Gap of a valence-bond solid of spin 1

An infinite chain repeats the sites A, B, C, of spins 1, 1, 1. H = Σhᵢ has P(2) on AB, P(2) on BC and 2P(2) on CA, where P(J) projects two neighbours on total spin J. Bound the bulk gap Δ.

All bounds are rounded outwards (lower ones down, upper ones up). The percentage width comes from the printed bounds, as does the percentage after “at least”, which is rounded down.

The ground state Ω has n = 1, 1, 1 spin-½ singlets on AB, BC, CA, which caps J at 1, 1, 1, and is unique by the AKLT argument. With x = Sᵢ·Sᵢ₊₁:
AB, BC: J = 0, 1, 2 has x = −2, −1, 1, so h = (x + 2)(x + 1)/6
CA: J = 0, 1, 2 has x = −2, −1, 1, so h = (x + 2)(x + 1)/3

Upper bounds. The single mode ΣuᵢSᵢᶻΩ is orthogonal to Ω. Sᵢᶻ raises a bond's total spin J by at most 1, so the bond costs K|uᵢ − uᵢ₊₁|², with K the product of the top J's probability, the mean squared matrix element and the first penalty. Correlations are ⟨SᵢᶻSⱼᶻ⟩ = (Sᵢ+1)(Sⱼ+1)/3 times −n/(n+2) for each bond between.
bond | J: probability | squared element | K | −n/(n+2)
AB | 0: 1/3, 1: 2/3 | 1 → 2: 5/18 | 5/27 | −1/3
BC | 0: 1/3, 1: 2/3 | 1 → 2: 5/18 | 5/27 | −1/3
CA | 0: 1/3, 1: 2/3 | 1 → 2: 5/18 | 10/27 | −1/3
For uᵢ = (−1)ⁱ a cell has energy 80/27 and squared norm 6, so Δ ≤ 40/81. Multiplying uᵢ by 1, 4, 1 on A, B, C changes these to 290/27 and 324/13, so Δ ≤ 0.431. Optimizing a plane wave that alters Ω's matrix-product tensors on 1, 2, 3, 4, 5 sites (6, 18, 48, 132, 366 parameters, 0.3 s) gives Δ ≤ 0.431, 0.4118, 0.41098, 0.41091, 0.41090 at a phase per cell of π. On 4 sites, waves with Sᶻ = 0, 1, 2 give 0.41091, 0.41091, 0.938.

On three sites the penalized spins of the two bonds overlap by 6j symbols. The lowest sectors of h₁ + h₂ with several states in which both bonds can be penalized:
sites | total spin | bond spins | overlaps | least nonzero level
ABC | 1 | 2 × 2 | [[1/6]] | 5/6
ABC | 2 | 2 × 2 | [[1/2]] | 1/2
BCA | 1 | 2 × 2 | [[1/6]] | 18E² − 54E + 35 = 0, E = (9 − √11)/6
BCA | 2 | 2 × 2 | [[1/2]] | 2E² − 6E + 3 = 0, E = (3 − √3)/2
CAB has the same least levels as BCA.
Over all sectors, listed or not, the nonzero levels are at least 1/2 on ABC; 0.6339 on BCA and CAB. As H² ≥ Σ(hᵢ + hᵢ₊₁)² − Σhᵢ², and h² is at most its largest weight times h, H² ≥ γH holds with γ, set by CA, equal to 0.6339 + 0.6339 − 2, which is not positive.

Lower bounds. Let εₘ be the least nonzero level of m consecutive terms with open ends. Terms more than 1 apart commute, so their products are ≥ 0, and ‖h‖ ≤ 2. Squaring the block and adding its translates, as Knabe did, then gives Δ ≥ (mεₘ − 2)/(m − 1). Gosset and Mozgunov's weights j(m + 1 − j) on the terms give (ε₇ − 1/6) at m = 7. More flexibly, a semidefinite program makes Σᵢⱼhᵢhⱼ/(m − |i − j|) − γΣhᵢ/m + Y⊗1 − 1⊗Y ≥ 0 on the block, where Y acts on the excited states of m − 1 terms, within each total spin. Over all translates Y cancels and only distant products are missing, so H² ≥ γH and Δ ≥ γ.
m | largest matrix | εₘ ≥ | its total spin and sites | Knabe | Gosset–Mozgunov | unknowns in Y | γ | seconds
2 | 3 | 1/2 | 2, ABC | none | none | 3 | none | 0.02
3 | 6 | 0.4954 | 2, ABCA | none | none | 21 | 0.349 | 0.07
4 | 15 | 0.4752 | 2, ABCAB | none | 0.0895 | 138 | 0.4065 | 0.1
5 | 40 | 0.4479 | 2, ABCABC | 0.0598 | 0.177 | 918 | 0.41040 | 0.7
6 | 105 | 0.4454 | 2, ABCABCA | 0.134 | 0.239 | 6378 | 0.41071 | 42
7 | 280 | 0.4407 | 2, ABCABCAB | 0.180 | 0.274 | – | not run | 0.6

What mattered at m = 5. Each version of that inequality is limited by a worst block state (uncertified), whose products at distance 0, 1, … add up to about the best γ, in units of its energy. With Y = 0 it has 14, 30, 12, 30, 14% of its energy on successive terms, whereas Y forces equal shares, on average over where the block starts.
version | % of its energy in the leading parts of h | products by distance | γ
Y = 0 | AB(2): 44, BC(2): 44, CA(2): 12 | 1.121, −0.883, 0.061, 0.001, 0.0001 | 0.300
no products beyond distance 1 | AB(2): 39.5, BC(2): 39.5, CA(2): 21.0 | 1.210, −0.944 | 0.266
full | AB(2): 42.4, BC(2): 42.4, CA(2): 15.2 | 1.151, −0.798, 0.056, 0.001, 0.0001 | 0.41040

So 0.41071 ≤ Δ ≤ 0.41090, a width of 0.046% of the upper bound. The bound from the best explicit u above is too high by at least 4.8%.